Li²⁺ in a spherical cavity with a screening cloud and a Robin wall: local-energy bounds

In atomic units, H = −½∇² − 3/r + 12 − 64r² acts in the 3D continuum region r < 0.25, with ∂ψ/∂r = −ψ at r = 0.25. The terms after the first two are the potential of a uniform cloud of charge −2 that fills the ball. Bound E, the lowest level with ℓ = 0, from both sides. Levels are counted within that sector.

Bounds are rounded outwards (lower ones down, upper ones up). Gaps come from the printed numbers.

Put r = 0.25x and write the radial function as f(x). On 0 < x < 1,
  Hf = [−8x f″ − 16f′ − (12 − 12x + 4x³)f]/x.
The boundary condition is f′(1) = −(1/4)f(1). If f > 0 inside, E lies between the extremes of the local energy e = Hf/f (Barta). For e to stay finite, f needs f′(0) = −(3/4)f(0) (the cusp).

For f = a₀ + a₁x + a₂x² that means 3a₀ + 4a₁ = 0 and a₀ + 5a₁ + 9a₂ = 0, so f = 36 − 27x + 11x². Then e = (228 − 456x − 12x² + 108x³ − 44x⁴)/(36 − 27x + 11x²), which is least at x = 1 and greatest at x = 0, so −8.8 ≤ E ≤ 19/3.

Degree 3 allows:
  f = 20 − 15x + 9x² − 2x³,
  f′ = −15 + 18x − 6x²,
  f″ = 18 − 12x,
  x·Hf = −12x − 96x² + 52x³ + 36x⁴ − 36x⁵ + 8x⁶,
  e = (−12 − 96x + 52x² + 36x³ − 36x⁴ + 8x⁵)/(20 − 15x + 9x² − 2x³).
Expand both polynomials in x^j(1 − x)^(5 − j):
j | numerator | denominator | ratio
0 | −12 | 20 | −0.60
1 | −156 | 85 | −1.84
2 | −452 | 149 | −3.03
3 | −504 | 135 | −3.73
4 | −252 | 63 | −4.00
5 | −48 | 12 | −4.00
The denominators are positive, so f has no other zero and e is a weighted mean of the ratios. Rows 4 and 0 prove −4.00 ≤ E ≤ −0.60.

Degree 5 does better:
  f = 780 − 585x + 399x² − 146x³ + 34x⁴ − 6x⁵,
  f′ = −585 + 798x − 438x² + 136x³ − 30x⁴,
  f″ = 798 − 876x + 408x² − 120x³,
  x·Hf = −2772x + 2208x² − 2020x³ + 1620x⁴ − 1116x⁵ + 512x⁶ − 136x⁷ + 24x⁸,
  e = (−2772 + 2208x − 2020x² + 1620x³ − 1116x⁴ + 512x⁵ − 136x⁶ + 24x⁷)/(780 − 585x + 399x² − 146x³ + 34x⁴ − 6x⁵).
Expand both polynomials in x^j(1 − x)^(7 − j):
j | numerator | denominator | ratio
0 | −2772 | 780 | −3.5538
1 | −17196 | 4875 | −3.5274
2 | −46984 | 13269 | −3.5409
3 | −72380 | 20374 | −3.5526
4 | −67696 | 19040 | −3.5555
5 | −38408 | 10815 | −3.5514
6 | −12236 | 3451 | −3.5456
7 | −1680 | 476 | −3.5294
Rows 4 and 1, rounded outwards, prove −3.5555 ≤ E ≤ −3.5273.

The next level in the sector is Δ ≈ 145 higher. Polynomials fitted to flatten e about a numerical solution's energy, checked exactly, give:
degree | lower | upper | gap/Δ | seconds
4 | −3.63 | −3.47 | 0.0011 | 0.007
6 | −3.5444 | −3.5427 | 1.2e-5 | 0.01
8 | −3.543576 | −3.543561 | 1.0e-7 | 0.02

At E ≈ −3.544 the eigenfunction's series begins 1 − 0.75x + 0.511x² − 0.185x³ + 0.0386x⁴ − 0.00143x⁵, and f/780 begins 1 − 0.75x + 0.512x² − 0.187x³ + 0.0436x⁴ − 0.00769x⁵. The printed f of degree 5 has ⟨r⟩ ≈ 0.1791, against 0.1791 for the eigenfunction (both uncertified). Its bounds are 1.9e-4 Δ apart, while its mean energy agrees with E to 1e-8 Δ.

The sector's lowest level of H + g/r is concave in g, with slope ⟨1/r⟩. Local-energy bounds put it above 2.89 at g = 1, above −10.16 at g = −1 and below −3.54 at g = 0. The two chords give 6.43 ≤ ⟨1/r⟩ ≤ 6.62.